Closed-walk bounds for the Γ-matrix Kitaev model on a five-coordinated tetragonal net, K = (1, 1, 3)

Spins 3/2, each with five anticommuting Hermitian matrices Γ that square to 1, sit on an infinite five-coordinated tetragonal net. Its 3D cell has four sites (A1 to A4), and A1(1,0,0) is A1 shifted by (1,0,0) cells. Each cell's ten bonds form three symmetry classes:
class 1, K₁ = 1: A1–A1(1,0,0), A2–A2(0,1,0), A3–A3(0,1,0), A4–A4(1,0,0) (making chains)
class 2, K₂ = 1: A1–A2, A1–A3(−1,−1,−1), A2–A4(−1,−1,1), A3–A4 (making chains)
class 3, K₃ = 3: A1–A4(−2,0,0), A2–A3 (making dimers)
A site uses a different Γ for each of its bonds in H = Σ K ΓᵢΓⱼ. Bound the ground-state energy per site, e, without assuming a flux sector.

Bounds are rounded outwards (lower ones down, upper ones up), and any percentage after “over” down. Gaps come from the printed bounds.

Kitaev's mapping turns H into free Majorana fermions with conserved bond signs uᵢⱼ = −uⱼᵢ = ±1. For the best signs, e = −⟨|ε|⟩/2, averaged over the eigenvalues ε of Mᵢⱼ = iKuᵢⱼ. Row sums show |ε| ≤ 7. The moments μₙ = ⟨εⁿ⟩ count closed walks, and odd loops cancel against their reverses. Let w₁, w₂, w₃, w₄, w₅ be the mean product of iu around these loops, from −1 (π flux) to 1:
w₁: A2–A3–A3(0,1,0)–A2(0,1,0), two squares a cell
w₂: A1–A2–A3–A4–A1(2,0,0)–A1(1,0,0), four hexagons a cell
w₃: A1–A2–A3–A4–A4(−1,0,0)–A1(1,0,0), two hexagons a cell
w₄: A1–A1(1,0,0)–A1(2,0,0)–A4–A4(−1,0,0)–A4(−2,0,0), two hexagons a cell
w₅: A1–A2–A4(−1,−1,1)–A4(0,−1,1)–A2(1,0,0)–A1(1,0,0), four hexagons a cell
With ΣK² = 13 at A1,
  μ₂ = 13
  μ₄ = 253 + 36w₁
  μ₆ = 5821 + 1728w₁ + 108w₂ + 54w₃ + 54w₄ + 12w₅
  μ₈ = 146497 + 65664w₁ + 8064w₂ + 4032w₃ + 4680w₄ + 1152w₅ + 2368v
where −1 ≤ v ≤ 1 averages the 64 further loops a cell that 8 steps can trace.

Cauchy–Schwarz gives e ≥ −√μ₂/2 ≥ −1.8028. An even polynomial that touches t = |ε| from above at 3 and 5 uses more:
  17775 + 3811t² − 83t⁴ + t⁶ − 15360t = (t − 3)²(t − 5)²(79 + 16t + t²) ≥ 0.
Averaging gives 15360⟨|ε|⟩ ≤ 52140 − 1260w₁ + 108w₂ + 54w₃ + 54w₄ + 12w₅, which is at most 53628, at w₁ = −1, w₂ = 1, w₃ = 1, w₄ = 1 and w₅ = 1. So e ≥ −4469/2560 > −1.7458.

For a trial sector, take u = 1 along each bond as listed, but −1 on A1–A1(1,0,0), A1–A4(−2,0,0), A2–A3 and A4(0,1,0)–A4(1,1,0), repeated by (1,0,0), (0,2,0) and (0,0,1). Then w₁ = −1, w₂ = 1, w₃ = −1, w₄ = 1 and w₅ = 1, and this sector has μ₄ = 217 and μ₆ = 4213. Hölder's inequality gives e ≤ −√(μ₂³/μ₄)/2 ≤ −1.5909, and polynomials under |ε| of degree 8 and 32 give −1.7114 and −1.7361. An uncertified band sum is −1.7362.

Any even polynomial above |ε| on [0, 7] bounds e from below once every loop is given its worst flux. A linear program picks one of each degree, and Sturm's theorem checks it. The last two columns describe the uncertified optimum, and like the gap they use the loop relations.
degree | loop types | e ≥ | with loop relations | relative gap to −1.7361 | touches at t | w₁, w₂, w₃, w₄
2 | 0 | −1.8028 | −1.8028 | 3.8% | 3.6 | –
4 | 1 | −1.7719 | −1.7719 | 2.1% | 3.4, 7.0 | −1
6 | 5 | −1.7453 | −1.7405 | 0.25% | 2.7, 4.6 | −1, 1, −1, 1
8 | 23 | −1.7435 | −1.7389 | 0.16% | 2.7, 4.6, 7.0 | −1, 1, −1, 1
10 | 220 | −1.7429 | −1.7368 | 0.040% | 2.5, 4.0, 5.0 | −1, 1, −1, 1
Loops of types 1 and 2 merge into one of type 3, whose sign is their product. That relation requires −w₁ + w₂ + w₃ ≤ 1. Without the relations, the optimum at degree 6 has w₁ = −1, w₂ = 1 and w₃ = 1, which makes the left side 3.

The best lower bound is the table's entry for degree 10 with loop relations, from a separate polynomial that isn't printed. So −1.7368 ≤ e ≤ −1.7361. At degree 10 with the loop relations, w₁ ≥ −0.98 would force e ≥ −1.7358, so over 99% of those squares have π flux; and w₂ ≤ 0.77 would force e ≥ −1.7360, so over 88% of those hexagons have zero flux; and w₃ ≥ −0.77 would force e ≥ −1.7360, so over 88% of those hexagons have π flux. Only w₁, w₂ and w₃ were tested in this way.